Closed-walk bounds for the Γ-matrix Kitaev model on a five-coordinated tetragonal net, K = (2, 2, 3)

Spins 3/2, each with five anticommuting Hermitian matrices Γ that square to 1, sit on an infinite five-coordinated tetragonal net. Its 3D cell has eight sites (A1 to A8), and A6(1,1,0) is A6 shifted by (1,1,0) cells. Each cell's 20 bonds form three symmetry classes:
class 1, K₁ = 2: A1–A5, A1–A6(1,1,0), A2–A3, A2–A4, A3–A7, A4–A7, A5–A8(1,1,1), A6–A8(0,0,1) (making squares)
class 2, K₂ = 2: A1–A2, A1–A7(1,0,0), A2–A8, A3–A5, A3–A6(0,1,0), A4–A5(−1,−1,−1), A4–A6, A7–A8(0,0,1) (making chains)
class 3, K₃ = 3: A1–A3(1,0,0), A2–A5, A4–A8, A6–A7 (making dimers)
A site uses a different Γ for each of its bonds in H = Σ K ΓᵢΓⱼ. Bound the ground-state energy per site, e, without assuming a flux sector.

Bounds are rounded outwards (lower ones down, upper ones up), and any percentage after “over” down. Gaps come from the printed bounds.

Kitaev's mapping turns H into free Majorana fermions with conserved bond signs uᵢⱼ = −uⱼᵢ = ±1. For the best signs, e = −⟨|ε|⟩/2, averaged over the eigenvalues ε of Mᵢⱼ = iKuᵢⱼ. Row sums show |ε| ≤ 11. The moments μₙ = ⟨εⁿ⟩ count closed walks, and odd loops cancel against their reverses. Let w₁, w₂, w₃, w₄, w₅ be the mean product of iu around these loops, from −1 (π flux) to 1:
w₁: A1–A2–A3–A5, four squares a cell
w₂: A2–A3–A7–A4, two squares a cell
w₃: A2–A5–A3–A7–A4–A8, eight hexagons a cell
w₄: A2–A4–A6–A7–A3–A5, four hexagons a cell
w₅: A1–A2–A4–A7–A3–A5, eight hexagons a cell
With ΣK² = 25 at A1,
  μ₂ = 25
  μ₄ = 1105 + 64w₁ + 32w₂
  μ₆ = 57481 + 7200w₁ + 4032w₂ + 1728w₃ + 864w₄ + 768w₅
  μ₈ = 3239329 + 633600w₁ + 374400w₂ + 248832w₃ + 124416w₄ + 123904w₅ + 51264v
where −1 ≤ v ≤ 1 averages the 54 further loops a cell that 8 steps can trace.

Cauchy–Schwarz gives e ≥ −√μ₂/2 ≥ −2.5000. An even polynomial that touches t = |ε| from above at 3 and 7 uses more:
  53361 + 9223t² − 137t⁴ + t⁶ − 42000t = (t − 3)²(t − 7)²(121 + 20t + t²) ≥ 0.
Averaging gives 42000⟨|ε|⟩ ≤ 190032 − 1568w₁ − 352w₂ + 1728w₃ + 864w₄ + 768w₅, which is at most 195312, at w₁ = −1, w₂ = −1, w₃ = 1, w₄ = 1 and w₅ = 1. So e ≥ −4069/1750 > −2.3252.

For a trial sector, take u = 1 along each bond as listed, but −1 on A1–A6(1,1,0), A2–A4, A5–A8(1,1,1) and A6–A8(0,0,1), repeated in every cell. Then w₁ = −1, w₂ = −1, w₃ = 1, w₄ = 1 and w₅ = 1, and this sector has μ₄ = 1009 and μ₆ = 49609. Hölder's inequality gives e ≤ −√(μ₂³/μ₄)/2 ≤ −1.9675, and polynomials under |ε| of degree 8 and 32 give −2.1753 and −2.2527. An uncertified band sum is −2.2606.

Any even polynomial above |ε| on [0, 11] bounds e from below once every loop is given its worst flux. A linear program picks one of each degree, and Sturm's theorem checks it. An entry keeps the bound of an earlier polynomial, of the same or a lower degree, where that is higher. The last two columns describe the uncertified optimum, and like the gap they use the loop relations.
degree | loop types | e ≥ | with loop relations | relative gap to −2.2527 | touches at t | w₁, w₂, w₃, w₄
2 | 0 | −2.5000 | −2.5000 | 11% | 5.0 | –
4 | 2 | −2.4197 | −2.4197 | 7.4% | 4.6, 11.0 | −1, −1
6 | 5 | −2.3217 | −2.3217 | 3.1% | 3.3, 7.2 | −1, −1, 1, 1
8 | 14 | −2.3140 | −2.3128 | 2.7% | 3.2, 7.0, 11.0 | −1, −1, 1, 1
10 | 89 | −2.3072 | −2.2909 | 1.7% | 2.5, 5.5, 7.8 | −1, −1, 1, 1
The 874 loop relations at degree 10 are among the linear inequalities that follow when two loops' signs fix that of a third.

The best lower bound is the table's entry for degree 10 with loop relations, from a separate polynomial that isn't printed. So −2.2909 ≤ e ≤ −2.2527. At degree 10 with the loop relations, w₁ ≥ 0.07 would force e ≥ −2.2523, so over 46% of those squares have π flux; and w₂ ≥ 0.63 would force e ≥ −2.2526, so over 18% of those squares have π flux. The 0.0382 between the bounds is too wide for this energy argument to fix the sign of w₁, w₂ or w₃. Only w₁, w₂ and w₃ were tested in this way.